Ternary alloy on the stretched diamond lattice: how to share the energy among clusters

The infinite stretched diamond lattice has sites (0,0,0), (1,1,1), repeated with periods (2,2,0), (2,−2,0) and (2,0,2), with metric R² = x² + y² + 3z². Each site holds an atom X, Y or Z. An X or Y has the energy −μ, and a pair of them has V, labelled by its symmetry class and species. Z has no energy.

class | R² | example | pairs per site
1 | 5 | (0,0,0) to (1,1,1) | 2

Bound the ground-state energy per site, E₀, for (V₁_XX, V₁_YY, V₁_XY, μ_X, μ_Y) = (4, 4, 2, 7, 1), (8, 3, −1, 5, 4) and (3, 2, 3, 2, 4).

With θ and P the fractions of sites and of ordered pairs that hold those species, the energy per site is E = 2V₁_XX P₁_XX + 2V₁_YY P₁_YY + 4V₁_XY P₁_XY − μ_X θ_X − μ_Y θ_Y. If a cluster's energy ε averages to E over its symmetry images, then E₀ ≥ min ε. Equal shares divide each coefficient by the number of such terms in the cluster. Optimized shares, from a linear program, move weight between terms that are congruent under the lattice's symmetries. Consistent marginals also allow differences of congruent products that are not in H, which average to zero too. Every bound is checked exactly on all states. The clusters need not be nested, and a site's letter also stands for its value.

sites | cluster | terms in θ_X, θ_Y, P₁_XX, P₁_YY, P₁_XY | states up to symmetry
2 | a (0,0,0), b (1,1,1) | 2, 2, 1, 1, 2 | 6
3 | a (0,0,0), b (1,1,1), c (2,0,2) | 3, 3, 2, 2, 4 | 18
5 | a (0,0,0), b (2,2,0), c (1,1,1), d (2,0,2), e (0,2,2) | 5, 5, 4, 4, 8 | 63
6 | a (1,−1,−1), b (2,−2,0), c (0,0,0), d (3,−1,1), e (1,1,1), f (2,0,2) | 6, 6, 6, 6, 12 | 216
8 | a (1,−1,−1), b (3,1,−1), c (2,−2,0), d (0,0,0), e (4,0,0), f (2,2,0), g (3,−1,1), k (1,1,1) | 8, 8, 8, 8, 16 | 954

The 2-site cluster can be checked by hand. The table below lists its states up to symmetry, with their sums of the terms in θ_X, θ_Y, P₁_XX, P₁_YY, P₁_XY, and their energies.
For (4, 4, 2, 7, 1), equal shares for (θ_X, θ_Y, P₁_XX, P₁_YY, P₁_XY) are (−7/2, −1/2, 8, 8, 4), which gives ε₁ ≥ −7/2.
For (8, 3, −1, 5, 4), equal shares are (−5/2, −2, 16, 6, −2), which gives ε₂ ≥ −13/2.
For (3, 2, 3, 2, 4), equal shares are (−1, −2, 6, 4, 6), which gives ε₃ ≥ −2.

ab | sums of its terms | 2ε₁ | 2ε₂ | ε₃
ZZ | 0, 0, 0, 0, 0 | 0 | 0 | 0
ZX | 1, 0, 0, 0, 0 | −7 | −5 | −1
ZY | 0, 1, 0, 0, 0 | −1 | −4 | −2
XX | 2, 0, 1, 0, 0 | 2 | 22 | 4
XY | 1, 1, 0, 0, 1 | 0 | −13 | 3
YY | 0, 2, 0, 1, 0 | 14 | 4 | 0

For (4, 4, 2, 7, 1), take species X where x ≡ 1 mod 2; otherwise species Z (2-site cell). Its moments (θ_X, θ_Y, P₁_XX, P₁_YY, P₁_XY) are (1/2, 0, 0, 0, 0), so E₀ ≤ −7/2. The table gives a lowest state of each cluster under equal shares, and its lower bounds. Gaps, in brackets, are relative to the ordering energy (a uniformly random configuration’s energy minus this one’s), 7/2. Consistent marginals gain nothing over optimized shares on these clusters. An entry “same” repeats the bound to its left.

sites | lowest state | equal | optimized
2 | ZX | −7/2 | same
3 | XZX | −14/3 (33%) | −7/2
5 | XXZXX | −28/5 (60%) | −7/2
6 | ZXXZZX | −7/2 | same
8 | ZZXXXXZZ | −7/2 | same

So E₀ = −7/2. On 3 sites equal shares pick XZX, which, averaged over the cluster's symmetries, gives ⟨bˣ⟩ = 0 but ⟨aˣ⟩ = 1 (aˣ is 1 if a holds X, and otherwise 0), although these are congruent.

For (8, 3, −1, 5, 4), take species Y where x ≡ 1 mod 2; otherwise species X (2-site cell). Its moments are (1/2, 1/2, 0, 0, 1/2), so E₀ ≤ −13/2. Gaps, in brackets, are relative to the ordering energy, −1 + 13/2 = 11/2. Consistent marginals gain nothing over optimized shares on these clusters.

sites | lowest state | equal | optimized
2 | XY | −13/2 | same
3 | XYX | −20/3 (3.0%) | −13/2
5 | XXYXX | −34/5 (5.5%) | −13/2
6 | XYYXXY | −13/2 | same
8 | XXYYYYXX | −13/2 | same

So E₀ = −13/2. On 3 sites equal shares pick XYX, which gives ⟨aˣbʸ⟩ = 1 but ⟨aʸbˣ⟩ = 0.

For (3, 2, 3, 2, 4), take species Y where x ≡ 0 mod 2; otherwise species Z (2-site cell). Its moments are (0, 1/2, 0, 0, 0), so E₀ ≤ −2. Gaps, in brackets, are relative to the ordering energy, 4/9 + 2 = 22/9. Consistent marginals gain nothing over optimized shares on these clusters.

sites | lowest state | equal | optimized
2 | ZY | −2 | same
3 | YZY | −8/3 (27%) | −2
5 | YYZYY | −16/5 (49%) | −2
6 | ZYYZZY | −2 | same
8 | ZZYYYYZZ | −2 | same

So E₀ = −2. On 3 sites equal shares pick YZY, which gives ⟨bʸ⟩ = 0 but ⟨aʸ⟩ = 1.

The linear programs for the two largest clusters took 0.08 s on 6 sites and 0.3 s on 8 sites.